Ground-state bootstrap of a soft mode with two components

On the whole of ℝ², with ħ = 1, H = ½(p_x² + p_y²) + V and
  V = (x² + y²) + 0.5(x² + y²)² + 0.5x²y² + 0.5xy.
Bound the ground energy E₀ on both sides.

Bounds, including derived ones, are rounded outwards (lower ones down, upper ones up). Widths, growth factors and percentages come from the printed numbers, and keep two significant digits.

Expanded, V = 0.5x⁴ + 1.5x²y² + 0.5y⁴ + x² + 0.5xy + y². The ground state is invariant under (x, y) → (−x, −y) and (x, y) → (y, x). The partial derivatives of V are
  V_x = 2x³ + 3xy² + 2x + 0.5y
  V_y = 3x²y + 2y³ + 0.5x + 2y
Stationarity, ⟨[H, O]⟩ = 0, gives
  O = xp_x: ⟨p_x²⟩ = 2⟨x⁴⟩ + 3⟨x²y²⟩ + 2⟨x²⟩ + 0.5⟨xy⟩
So E₀ = ⟨ε⟩, with ε = 1.5x⁴ + 4.5x²y² + 1.5y⁴ + 2x² + xy + 2y².

Every state has ⟨O†O⟩ ≥ 0, and the ground state also has ⟨O†[H, O]⟩ ≥ 0, as O cannot lower its energy. For O = ∂_x + W, with a polynomial W, these are ⟨P⟩ ≥ 0 and ⟨N⟩ ≥ 0, where
  P = xV_x + W² − W_x, N = ½V_xx − 2WV_x + 0.5|∇W|², and likewise in the other variables.

From below:
  O = ∂_x + 1.8x + 0.1y: P₁ = 2x⁴ + 3x²y² + 5.24x² + 0.86xy + 0.01y² − 1.8
  O = ∂_y + 0.1x + 1.8y: P₂ = 3x²y² + 2y⁴ + 0.01x² + 0.86xy + 5.24y² − 1.8
  ε − 0.5P₁ − 0.5P₂ = 0.5x⁴ + 1.5x²y² + 0.5y⁴ − 0.625x² + 0.14xy − 0.625y² + 1.8
This equals 1.59 + vᵀGv, where the positive pivots of G's Gaussian elimination show that it is a sum of squares:
  v = (y², xy, x², 1), G = [0.5, 0, 0.49, −0.3125; 0, 0.52, 0, 0.07; 0.49, 0, 0.5, −0.3125; −0.3125, 0.07, −0.3125, 0.21], pivots ≈ 0.50, 0.52, 0.020, 0.0033
Hence E₀ ≥ 1.59.

From above:
  O = ∂_x + 2.3x: N₃ = −9.2x⁴ − 13.8x²y² − 6.2x² − 2.3xy + 1.5y² + 3.645
  O = ∂_y + 2.3y: N₄ = −13.8x²y² − 9.2y⁴ + 1.5x² − 2.3xy − 6.2y² + 3.645
  −ε − 0.24N₃ − 0.24N₄ = 0.708x⁴ + 2.124x²y² + 0.708y⁴ − 0.872x² + 0.104xy − 0.872y² − 1.7496
This equals −2.03 + vᵀGv:
  v = (y², xy, x², 1), G = [0.708, 0, 0.7, −0.436; 0, 0.724, 0, 0.052; 0.7, 0, 0.708, −0.436; −0.436, 0.052, −0.436, 0.2804], pivots ≈ 0.71, 0.72, 0.016, 0.0066
Hence E₀ ≤ 2.03.

Give weight 1 to x and y and weight 2 to each momentum. Both conditions, for all O up to a total weight, and stationarity, for products of two such O, form a semidefinite program in the moments. Its least and greatest ⟨H⟩ bound E₀, and its duals are checked exactly. The width between the bounds is relative to the zero-point energy, E₀ − min V ≈ 1.77.

constraints | free moments | lower | upper | width | seconds
⟨V⟩ with position moments only | 5 | −0.0001 | none | — | 0.03
weight 2, without ⟨O†[H, O]⟩ ≥ 0 | 5 | 1.60 | none | — | 0.03
weight 2 (8 operators) | 5 | 1.60 | 2.02 | 0.24 | 0.06
weight 3 (16 operators) | 10 | 1.76916 | 1.782 | 0.0073 | 0.08
weight 4 (30 operators) | 16 | 1.7698281 | 1.769919 | 5.1×10⁻⁵ | 0.1
weight 5 (50 operators) | 25 | 1.76983012 | 1.76983017 | 2.8×10⁻⁸ | 0.3

Trial states give E₀ ≤ 1.7762 (Hartree product) and E₀ ≤ 1.76983014 (44 oscillator states a variable). The bootstrap's upper bound passes the first at weight 4.

With constraints left out at weight 4, each bound's distance from the opposite end of the best interval, [1.76983012, 1.76983014], grows by the factor in brackets:

restriction | lower | upper
momenta appear in no product | 1.7669 (×1400) | 2.02 (×2800)
no O above weight 2 mixes variables | 1.7661 (×1800) | 1.783 (×150)
⟨O†O⟩ only without momenta | 1.57 (×98000) | 1.784 (×160)
⟨O†[H, O]⟩ ≥ 0 only to weight 3, stationarity kept | 1.76916 (×330) | 1.782 (×140)
⟨O†O⟩ only to weight 3 | 1.76924 (×290) | 1.7718 (×22)

The same constraints bound other means. The further columns are uncertified.

mean of | certified at weight 4 | a loose optimum at weight 2, without ⟨O†[H, O]⟩ ≥ 0 | Hartree product state
x² | [0.24805, 0.24816] | 0.2847 | 0.25
xy | [−0.01341, −0.01330] | −0.022 | 0 within 10⁻⁴
x⁴ | [0.17665, 0.17677] | 0.1617 | 0.17
p_x² | [1.01667, 1.01680] | 0.88 | 1.02

The loose optimum has ⟨x⁴⟩/⟨x²⟩² = 1.99, while the true ratio is in [2.868, 2.873]. A Gaussian with variances 0.24 and 0.24 gives E₀ ≤ 1.7809, above the best upper bound by 0.63% of the zero-point energy. The harmonic approximation min V + ½Σω, with min V ≈ 0 and ω ≈ 1.22, 1.58, gives 1.4, which is provably too low.